Resonant atoms and molecules on the chain at filling 2

Each site of the infinite chain holds any number of atoms a and molecules b, with n = n_a + 2n_b. A site has 2 neighbours.
H = −Σ_⟨ij⟩ K_ij + Σ u_i, with K_ij = a_i†a_j + ½b_i†b_j + h.c. and u = 2n(n − 1) − 2n_b − (b†a² + h.c.).
Bound e, the lowest energy per site at mean density ⟨n⟩ = 2.

Bounds and percentage ranges are rounded outwards (lower ends down, upper ends up). Gaps and other percentages come from the printed numbers.

Anderson's bound writes H as a sum of overlapping cluster Hamiltonians h, each at least its lowest level. A chemical potential handles the density: replacing u by v = u − 2.4n shifts e by −4.8. Each h conserves N = Σ n, so small N can be diagonalized (levels at or near the minimum are rounded down, to certified floors). For the tail of large N, h is bounded by a sum of one-site floors, since ±K_ij ≤ n_i + n_j, and b†a² + h.c. ≤ 4n_b + ¼n_a(n_a − 1) gives u ≥ −(19/4)n + (7/4)n².
A bond has h = −K₁₂ + ½(v₁ + v₂). For N = 0…9 the lowest levels are 0, −2.2, −3.716, −4.475, −4.4918, −3.481, −1.551, 1.303, 5.078, 9.797. For whole n the floor is 0.875n² − 4.575n ≥ 5n − 26 on each end, so h ≥ 5N − 52, which is at least −2 from N = 10 on. So e ≥ 4.8 − 4.4918 ≥ 0.308.

For the star of bonds around a site, let h be 0.56u − 1.79n at the centre, plus the mean of 0.44u − 1.06n − K over its 2 neighbours. For N = 0…8 the lowest levels are 0, −2.107, −3.418, −4.298, −4.886, −5.1621, −5.16, −4.757, −4.011, and none is below −2.921 from there to N = 15. For whole n the floor is 0.98n² − 5.45n ≥ 3n − 18.12 on the centre and 0.385n² − 2.075n ≥ 3n − 16.66 on each of 2 tips, so h ≥ 3N − 51.44, which is at least −3.44 from N = 16 on. The stars add up to H with u replaced by u − 2.85n, so e ≥ 5.7 − 5.1621 ≥ 0.537.

Trial states bound e from above. The best Gutzwiller product of one-site states that was found has probabilities P(0), P(1), … ≈ 0.015, 0.195, 0.582, 0.189, 0.018, 0.001, <0.001, … with |⟨a⟩| = 1.02 and |⟨b⟩| = 0.26. From its unrounded amplitudes, on-site energy 3.1201 and hopping −2.1418 give e ≤ 0.979. Products of clusters of 2 sites, holding 1/2 of the bonds, give 0.894. Matrix-product states of bond dimension 2, 4, 8 and 12 give 0.814, 0.755, 0.740 and 0.739.

In the table, a cluster's bonds first have equal weights within a class, each with its share of its ends. Then each u, n and bond gets its own weight. The chemical potential is optimized for every entry. Sectors up to the listed N are certified one by one, on symmetric states, which hold the lowest level by Perron–Frobenius. Gaps from the reweighted bounds to 0.739 are relative to T = 2.08, the size of the hopping energy in the matrix-product state.
clusters | sites | N ≤ | states in the largest sector | e ≥ (equal) | e ≥ (reweighted) | gap | seconds
bonds | 2 | 18 | 195 | 0.308 | 0.308 | 21% | 0.1
stars | 3 | 16 | 1879 | 0.532 | 0.539 | 9.6% | 0.5
4 consecutive sites | 4 | 25 | 164424 | 0.601 | 0.625 | 5.5% | 73

Once averaged over the lattice's symmetries, a state has the same ⟨n⟩, ⟨u⟩ and ⟨K⟩ throughout each class, and reweighting exploits that. The optimum of the equally weighted 4 consecutive sites has these uncertified averages:
part | averages | its best share of the class's u or K
α: 2 sites of degree 1 | ⟨n⟩ = 2.00, ⟨u⟩ = 2.69 | 0.20
β: 2 sites of degree 2 | ⟨n⟩ = 2.00, ⟨u⟩ = 2.88 | 0.80
2 bonds α–β | ⟨K⟩ = 2.26 | 0.50
1 bond β–β | ⟨K⟩ = 2.12 | 0.50
After reweighting, ⟨u⟩ = 2.85 on sites and ⟨K⟩ = 2.23 on bonds. Leaving the weights of n, of u or of the bonds unoptimized gives 0.612, 0.604 or 0.605. With all weights free, also making equivalent sites agree on every P(n) up to n = 5 gives 0.635. At the reweighted optimum (0.625) the 4-site cluster has N = 8, and P(n) ≈ 0.012, 0.165, 0.647, 0.164, 0.012, <0.001, … on a site of degree 2, against 0.011, 0.163, 0.655, 0.159, 0.012, <0.001, … in the matrix-product state. Thus 0.635 ≤ e ≤ 0.739, and the Gutzwiller bound is too high by 11% to 17% of T.

With the hopping scaled by s, using reweighted stars:
s | e ≥ | Gutzwiller e ≤
1/4 | 1.249 | 1.268
1/2 | 1.176 | 1.268
3/4 | 0.982 | 1.268
5/4 | −0.129 | 0.356
3/2 | −0.907 | −0.378
2 | −2.614 | −2.009
As e is concave in s, the true hopping energy at s = 1 is at least (−0.907 − 0.739)/0.5 = −3.292 and at most (0.739 − 0.982)/0.25 = −0.972.